Ground-state bootstrap of a soft mode with three components

On the whole of ℝ³, with ħ = 1, H = ½(p_x² + p_y² + p_z²) + V and
  V = (x² + y² + z²) + (x² + y² + z²)² + 0.5(x²y² + x²z² + y²z²) + 2x² + 3xy.
Bound the ground energy E₀ on both sides.

Bounds, including derived ones, are rounded outwards (lower ones down, upper ones up). Widths, growth factors and percentages come from the printed numbers, and keep two significant digits.

Expanded, V = x⁴ + 2.5x²y² + 2.5x²z² + y⁴ + 2.5y²z² + z⁴ + 3x² + 3xy + y² + z². The ground state is invariant under z → −z and (x, y) → (−x, −y). The partial derivatives of V are
  V_x = 4x³ + 5xy² + 5xz² + 6x + 3y
  V_y = 5x²y + 4y³ + 5yz² + 3x + 2y
  V_z = 5x²z + 5y²z + 4z³ + 2z
Stationarity, ⟨[H, O]⟩ = 0, gives
  O = xp_x: ⟨p_x²⟩ = 4⟨x⁴⟩ + 5⟨x²y²⟩ + 5⟨x²z²⟩ + 6⟨x²⟩ + 3⟨xy⟩
  O = yp_y: ⟨p_y²⟩ = 5⟨x²y²⟩ + 4⟨y⁴⟩ + 5⟨y²z²⟩ + 3⟨xy⟩ + 2⟨y²⟩
  O = zp_z: ⟨p_z²⟩ = 5⟨x²z²⟩ + 5⟨y²z²⟩ + 4⟨z⁴⟩ + 2⟨z²⟩
  O = xp_y − yp_x: ⟨x³y⟩ − ⟨xy³⟩ + 3⟨x²⟩ − 4⟨xy⟩ − 3⟨y²⟩ = 0
So E₀ = ⟨ε⟩, with ε = 3x⁴ + 7.5x²y² + 7.5x²z² + 3y⁴ + 7.5y²z² + 3z⁴ + 6x² + 6xy + 2y² + 2z².

Every state has ⟨O†O⟩ ≥ 0, and the ground state also has ⟨O†[H, O]⟩ ≥ 0, as O cannot lower its energy. For O = ∂_x + W, with a polynomial W, these are ⟨P⟩ ≥ 0 and ⟨N⟩ ≥ 0, where
  P = xV_x + W² − W_x, N = ½V_xx − 2WV_x + 0.5|∇W|², and likewise in the other variables.

From below:
  O = ∂_x + 2.9x + 0.6y: P₁ = 4x⁴ + 5x²y² + 5x²z² + 14.41x² + 6.48xy + 0.36y² − 2.9
  O = ∂_y + 0.6x + 2.1y: P₂ = 5x²y² + 4y⁴ + 5y²z² + 0.36x² + 5.52xy + 6.41y² − 2.1
  O = ∂_z + 2.2z: P₃ = 5x²z² + 5y²z² + 4z⁴ + 6.84z² − 2.2
  ε − 0.5P₁ − 0.5P₂ − 0.5P₃ = x⁴ + 2.5x²y² + 2.5x²z² + y⁴ + 2.5y²z² + z⁴ − 1.385x² − 1.385y² − 1.42z² + 3.6
This equals 3.08 + 0.62x²y² + 0.56x²z² + 0.56y²z² + vᵀGv, where the positive pivots of G's Gaussian elimination show that it is a sum of squares:
  v = (z², y², x², 1), G = [1, 0.97, 0.97, −0.71; 0.97, 1, 0.94, −0.6925; 0.97, 0.94, 1, −0.6925; −0.71, −0.6925, −0.6925, 0.52], pivots ≈ 1.0, 0.059, 0.059, 0.015
Hence E₀ ≥ 3.08.

From above:
  O = ∂_x + 3.4x + 0.1y: N₄ = −27.2x⁴ − 0.8x³y − 34x²y² − 34x²z² − xy³ − xyz² − 34.8x² − 21.6xy + 1.9y² + 2.5z² + 8.785
  O = ∂_y + 0.1x + 2.9y: N₅ = −x³y − 29x²y² − 0.8xy³ − xyz² − 23.2y⁴ − 29y²z² + 1.9x² − 17.8xy − 5.6y² + 2.5z² + 5.21
  O = ∂_z + 2.8z: N₆ = −28x²z² − 28y²z² − 22.4z⁴ + 2.5x² + 2.5y² − 5.2z² + 4.92
  −ε − 0.15N₄ − 0.17N₅ − 0.18N₆ = 1.08x⁴ + 0.29x³y + 2.53x²y² + 2.64x²z² + 0.286xy³ + 0.32xyz² + 0.944y⁴ + 2.47y²z² + 1.032z⁴ − 1.553x² + 0.266xy − 1.783y² − 1.864z² − 3.08905
This equals −4.03 + Σ vᵀGv:
  v = (z², y², xy, x², 1), G = [1.032, 0.885, −0.14, 0.82, −0.932; 0.885, 0.944, 0.143, 0.8, −0.8915; −0.14, 0.143, 0.93, 0.145, 0.133; 0.82, 0.8, 0.145, 1.08, −0.7765; −0.932, −0.8915, 0.133, −0.7765, 0.94095], pivots ≈ 1.0, 0.19, 0.54, 0.35, 0.017
  v = (yz, xz), G = [0.7, 0.3; 0.3, 1], pivots ≈ 0.70, 0.87
Hence E₀ ≤ 4.03.

Give weight 1 to x, y and z and weight 2 to each momentum. Both conditions, for all O up to a total weight, and stationarity, for products of two such O, form a semidefinite program in the moments. Its least and greatest ⟨H⟩ bound E₀, and its duals are checked exactly. The width between the bounds is relative to the zero-point energy, E₀ − min V ≈ 3.42.

constraints | free moments | lower | upper | width | seconds
⟨V⟩ with position moments only | 13 | −0.0001 | none | — | 0.04
weight 2, without ⟨O†[H, O]⟩ ≥ 0 | 12 | 3.11 | none | — | 0.04
weight 2 (13 operators) | 12 | 3.11 | 3.87 | 0.22 | 0.07
weight 3 (32 operators) | 32 | 3.4225 | 3.451 | 0.0083 | 0.2
weight 4 (71 operators) | 65 | 3.4240371 | 3.42418 | 4.2×10⁻⁵ | 1
weight 5 (140 operators) | 129 | 3.42404252 | 3.42404266 | 4.1×10⁻⁸ | 8

Trial states give E₀ ≤ 3.481 (Hartree product) and E₀ ≤ 3.42404254 (24 oscillator states a variable). The bootstrap's upper bound passes the first at weight 3.

With constraints left out at weight 4, each bound's distance from the opposite end of the best interval, [3.42404252, 3.42404254], grows by the factor in brackets:

restriction | lower | upper
no product of two momenta | 3.423999 (×8.0) | 3.42423 (×1.4)
no O above weight 2 mixes variables | 3.348 (×14000) | 3.56 (×990)
no O above weight 2 mixes three variables | 3.4240356 (×1.3) | 3.42426 (×1.6)
no O of weight 4 acts on x | 3.42384 (×37) | 3.4338 (×71)
no O of weight 4 acts on z | 3.42355 (×91) | 3.439 (×110)

The same constraints bound other means. The further columns are uncertified.

mean of | certified at weight 4 | a loose optimum at weight 2, without ⟨O†[H, O]⟩ ≥ 0 | Hartree product state
x² | [0.16654, 0.16658] | 0.18 | 0.16
y² | [0.21337, 0.21347] | 0.25 | 0.20
z² | [0.20284, 0.20292] | 0.23 | 0.20
xy | [−0.03422, −0.03415] | −0.052 | 0 within 10⁻⁴
y²z² | [0.04061, 0.04068] | 0 within 10⁻⁴ | 0.041
x²z² | [0.03221, 0.03225] | 0 within 10⁻⁴ | 0.032
x⁴ | [0.08064, 0.08068] | 0.12 | 0.074
p_x² | [1.55875, 1.55882] | 1.44 | 1.57

The covariance of x and y is in [−0.03422, −0.03415], so they are anticorrelated. The variance of x is at least 0.166, so the dipole sum rule makes its polarizability at least 4 × 0.166² ≥ 0.110. A Gaussian with variances 0.16, 0.2 and 0.2 gives E₀ ≤ 3.4881, above the best upper bound by 1.9% of the zero-point energy.